The anatomy of a DQG certificate for H₂BNHNHBH₂ with its H1–B1–N1–N2 dihedral at 90°, (8e, 8o)

The model geometry is planar C2h, with these bond lengths in Å: B1–N1, B2–N2 1.37; N1–N2 1.40; B1–H1, B2–H5 1.17; B1–H2, B2–H6 1.17; N1–H3, N2–H4 1.01. Angles: N2–N1–B1 126°, H3–N1–B1 124°, H1–B1–N1 118°, H2–B1–N1 119°. Dihedrals: B2–N2–N1–B1 180°, N2–N1–B1–H1 180°. From there the two halves turn rigidly about B1–N1, until the dihedral H1–B1–N1–N2 is 90°. H is the Coulomb Hamiltonian of 8 electrons in the 8 natural orbitals of a singlet CASSCF/6-31G solution, with 11 inner orbitals kept full. This finite model is defined by its integrals in double precision, and its lower bounds say nothing about the continuum.

Orbitals (main atomic weights; outer means beyond the valence shells):
1: σ(B1–N1); N1 2p 44%, B1 2p 26%
2: π(N1–N2); N1 2p 87%, N2 2p 8%
3: σ(B2–N2); N2 2p 44%, B2 2p 25%, N2 2s 18%
4: mixed; N2 2p 70%, B2 2p 22%
5: π*(B2–N2); B2 2p 62%, N2 2p 20%, non-valence 16%
6: σ*(B2–N2); B2 2p 35%, B2 2s 25%, N2 2p 17%
7: outer N1 p
8: σ*(B1–N1); B1 2p 33%, B1 2s 23%, N1 2p 19%

The determinant Φ with occupations |22220000⟩ lies at −161.6284 hartree. E is H's lowest singlet eigenvalue, in millihartree (mEh) from there, and −E will be called the correlation energy. Which spin and symmetry blocks of the D, Q and G conditions carry the lower bound, and which squares hold its slack?

Energy bounds are rounded outwards (lower ones down, upper ones up). The gaps and percentages that follow come from the printed numbers, except the channels' shares in Φ and Ψ, which are rounded to add up to 100%.

⟨H⟩ is linear in the one- and two-electron density matrices (the moments), so its minimum under conditions that every state obeys is a lower bound, here certified in interval arithmetic. The minimizing moments are called the optimum. With annihilators a, occupations n = a†a and their total N, ⟨B†B⟩ ≥ 0 for any linear combination B of monomials aa (D), a†a† (Q) or a†a (G). The moments are spin-invariant, and obey the sum rules ⟨X(N − 8)⟩ = ⟨XS_z⟩ = 0 for X = 1 or a†a. So the 8 electrons form 10 singlet and 18 triplet pairs, as do the 8 holes. The singlet operators are P(p,q) = (a_p↑a_q↓ + a_q↑a_p↓)/√2, P(p,p) = a_p↑a_p↓ and C(p,q) = (a†_p↑a_q↑ + a†_p↓a_q↓)/√2, and the triplets are represented by R(p,q) = a_p↑a_q↑ and M(p,q) = a†_p↑a_q↓. Each condition thus splits into a singlet and a triplet channel, which are matrices with a row for each operator.

Full CI (1,764 singlet functions) gives a state Ψ with the leading weights |22220000⟩ 0.961, |22202000⟩ 0.012, |22111100⟩ 0.0079, |11220011⟩ 0.0041, |02220002⟩ 0.0033, |22020200⟩ 0.0032 and occupations 1.987, 1.986, 1.984, 1.965, 0.035, 0.016, 0.014, 0.013. Ψ proves E ≤ −80.058 and is numerically exact, so a lower bound's gap to that is its own slack. DQG gives E ≥ −82.050 in 2.7 s, a gap of 1.992 mEh, or 2.5% of the correlation energy.

The multipliers found write H − L = Σ w B†B, with L the bound and w ≥ 0 in mEh, up to the sum rules and the spin average. So in Φ the squares add up to −L = 82.05 mEh. These are the largest, with the leading terms of each normalized B (all such details are uncertified).
block | terms of B that annihilate Φ | its other terms | w | ⟨B†B⟩ in Φ | product
G singlet | 0.75 C(3,6) − 0.43 C(1,8) + 0.36 C(4,5) + … | 0.12 C(5,4) + 0.08 C(6,3) + 0.05 C(7,2) − 0.05 C(1,1) + 0.05 C(3,3) + … | 1366 | 0.026 | 35.5
G singlet | 0.42 C(1,8) − 0.34 C(2,7) + 0.32 C(6,6) + … | 0.30 C(3,3) − 0.27 C(1,1) − 0.22 C(2,2) + 0.20 C(4,4) + 0.05 C(8,1) + … | 1969 | 0.0065 | 12.8
G singlet | 0.63 C(1,8) + 0.44 C(3,6) − 0.27 C(6,6) + … | −0.24 C(3,3) + 0.20 C(1,1) + 0.14 C(2,2) − 0.10 C(4,4) − 0.05 C(7,2) + … | 1009 | 0.0082 | 8.27
G triplet | 0.74 M(3,6) + 0.40 M(4,5) + 0.24 M(6,6) + … | −0.07 M(5,4) − 0.05 M(6,3) − 0.02 M(7,2) + 0.01 M(8,1) + 0.01 M(6,1) + … | 681 | 0.0077 | 5.24
That is 75% of the sum.

In Ψ they add up to the gap, and the bound would be exact if every B annihilated Ψ. These are the largest there.
block | terms of B that annihilate Φ | its other terms | w | ⟨B†B⟩ in Ψ | product
G singlet | 0.75 C(3,6) − 0.43 C(1,8) + 0.36 C(4,5) + … | 0.12 C(5,4) + 0.08 C(6,3) + 0.05 C(7,2) − 0.05 C(1,1) + 0.05 C(3,3) + … | 1366 | 0.00019 | 0.260
G singlet | 0.42 C(1,8) − 0.34 C(2,7) + 0.32 C(6,6) + … | 0.30 C(3,3) − 0.27 C(1,1) − 0.22 C(2,2) + 0.20 C(4,4) + 0.05 C(8,1) + … | 1969 | 0.000077 | 0.152
G singlet | 0.84 C(4,5) − 0.39 C(3,6) + 0.24 C(2,5) + … | −0.09 C(3,3) + 0.06 C(5,4) + 0.05 C(6,3) + 0.04 C(4,4) + 0.03 C(1,1) + … | 431 | 0.00035 | 0.151
G singlet | 0.63 C(1,8) + 0.44 C(3,6) − 0.27 C(6,6) + … | −0.24 C(3,3) + 0.20 C(1,1) + 0.14 C(2,2) − 0.10 C(4,4) − 0.05 C(7,2) + … | 1009 | 0.00013 | 0.131
That is 35% of the sum.

Each channel's share of those two sums, over all its squares before rounding, and the bound without it:
channel | rows | in Φ | in Ψ | E ≥ without it | factor on the gap
D singlet | 36 | 5% | 3% | −83.67 | ×1.81
D triplet | 28 | < 1% | 5% | −82.66 | ×1.31
Q singlet | 36 | 6% | 4% | −84.28 | ×2.12
Q triplet | 28 | < 1% | 5% | −82.40 | ×1.18
G singlet | 64 | 74% | 72% | −303 | ×112
G triplet | 64 | 15% | 11% | −90.79 | ×5.39

Without the G singlet, the optimum violates G, for example on orbitals 2 [π(N1–N2)], 3 [σ(B2–N2)], 4 [mixed], 5 [π*(B2–N2)], 6 [σ*(B2–N2)] and 7 [outer N1 p]. Take B₁ = a†₅↓a₄↓, B₂ = a†₃↑a₆↑ and B₃ = a†₂↑a₇↑.
rounded mean of | Ψ | optimum
B₁†B₁ = n₄↓(1−n₅↓) = n₄↓ − n₄↓n₅↓ | 0.981 | 0.961
B₂†B₂ = (1−n₃↑)n₆↑ = n₆↑ − n₃↑n₆↑ | 0.007 | 0.039
B₃†B₃ = (1−n₂↑)n₇↑ = n₇↑ − n₂↑n₇↑ | 0.006 | 0.035
B₁†B₂ = a†₄↓a₅↓a†₃↑a₆↑ = −a†₃↑a†₄↓a₆↑a₅↓ | −0.051 | −0.190
B₁†B₃ = a†₄↓a₅↓a†₂↑a₇↑ = −a†₂↑a†₄↓a₇↑a₅↓ | −0.012 | −0.182
B₂†B₃ = a†₆↑a₃↑a†₂↑a₇↑ = −a†₂↑a†₆↑a₇↑a₃↑ | 0.001 | −0.002
For B = B₁ + 2B₂ + 2B₃, the last column gives ⟨B†B⟩ = 0.961 + 4×0.039 + 4×0.035 − 4×0.190 − 4×0.182 − 8×0.002 = −0.247, against 0.789 in Ψ.

Without the G triplet, the optimum violates G, for example on orbitals 7 [outer N1 p] and 8 [σ*(B1–N1)]. Take B₁ = a†₇↑a₇↓ and B₂ = a†₈↑a₈↓.
rounded mean of | Ψ | optimum
B₁†B₁ = (1−n₇↑)n₇↓ = n₇↓ − n₇↑n₇↓ | 0.0031 | −0.0003
B₂†B₂ = (1−n₈↑)n₈↓ = n₈↓ − n₈↑n₈↓ | 0.0027 | −0.0005
B₁†B₂ = a†₇↓a₇↑a†₈↑a₈↓ = a†₇↓a†₈↑a₈↓a₇↑ | −0.0010 | −0.0026
The last column's −0.0005 for B₂ is already impossible, and the cross term makes it worse. For B = B₁ + B₂, ⟨B†B⟩ = −0.0003 − 0.0005 − 2×0.0026 = −0.0060, against 0.0038 in Ψ.

Without the Q singlet, the optimum violates Q, for example on orbitals 2 [π(N1–N2)], 4 [mixed] and 5 [π*(B2–N2)]. Take B₁ = a†₅↑a†₅↓, B₂ = a†₄↑a†₄↓ and B₃ = a†₂↑a†₂↓.
rounded mean of | Ψ | optimum
B₁†B₁ = (1−n₅↑)(1−n₅↓) = 1 − n₅↑ − n₅↓ + n₅↑n₅↓ | 0.9776 | 0.9774
B₂†B₂ = (1−n₄↑)(1−n₄↓) = 1 − n₄↑ − n₄↓ + n₄↑n₄↓ | 0.0124 | 0.0146
B₃†B₃ = (1−n₂↑)(1−n₂↓) = 1 − n₂↑ − n₂↓ + n₂↑n₂↓ | 0.0038 | 0.0041
B₁†B₂ = a₅↓a₅↑a†₄↑a†₄↓ = a†₄↑a†₄↓a₅↓a₅↑ | −0.1075 | −0.1180
B₁†B₃ = a₅↓a₅↑a†₂↑a†₂↓ = a†₂↑a†₂↓a₅↓a₅↑ | −0.0075 | −0.0295
B₂†B₃ = a₄↓a₄↑a†₂↑a†₂↓ = a†₂↑a†₂↓a₄↓a₄↑ | 0.0011 | −0.0011
For B = B₁ + 6B₂ + 4B₃, the last column gives ⟨B†B⟩ = 0.9774 + 36×0.0146 + 16×0.0041 − 12×0.1180 − 8×0.0295 − 48×0.0011 = −0.1362, against 0.1876 in Ψ.

Without the D singlet, the optimum violates D, for example on orbitals 3 [σ(B2–N2)], 6 [σ*(B2–N2)] and 8 [σ*(B1–N1)]. Take B₁ = a₃↓a₃↑, B₂ = a₆↓a₆↑ and B₃ = a₈↓a₈↑.
rounded mean of | Ψ | optimum
B₁†B₁ = n₃↑n₃↓ | 0.9872 | 0.9875
B₂†B₂ = n₆↑n₆↓ | 0.0038 | 0.0042
B₃†B₃ = n₈↑n₈↓ | 0.0039 | 0.0040
B₁†B₂ = a†₃↑a†₃↓a₆↓a₆↑ | −0.0573 | −0.0647
B₁†B₃ = a†₃↑a†₃↓a₈↓a₈↑ | −0.0032 | −0.0111
B₂†B₃ = a†₆↑a†₆↓a₈↓a₈↑ | 0.0001 | −0.0046
For B = B₁ + 9B₂ + 6B₃, the last column gives ⟨B†B⟩ = 0.9875 + 81×0.0042 + 36×0.0040 − 18×0.0647 − 12×0.0111 − 108×0.0046 = −0.3229, against 0.3764 in Ψ.

Without the D triplet, the optimum violates D, for example on orbitals 1 [σ(B1–N1)], 2 [π(N1–N2)], 7 [outer N1 p] and 8 [σ*(B1–N1)]. Take B₁ = a₇↑a₂↑ and B₂ = a₈↑a₁↑.
rounded mean of | Ψ | optimum
B₁†B₁ = n₂↑n₇↑ | 0.0011 | 0.0001
B₂†B₂ = n₁↑n₈↑ | 0.0006 | 0.0000
B₁†B₂ = a†₂↑a†₇↑a₈↑a₁↑ | 0.0002 | 0.0005
In the last column B₂ has a mean square of about zero, which by Cauchy–Schwarz leaves no room for such a cross term. For B = B₁ − B₂, ⟨B†B⟩ = 0.0001 + 0.0000 − 2×0.0005 = −0.0009, against 0.0013 in Ψ.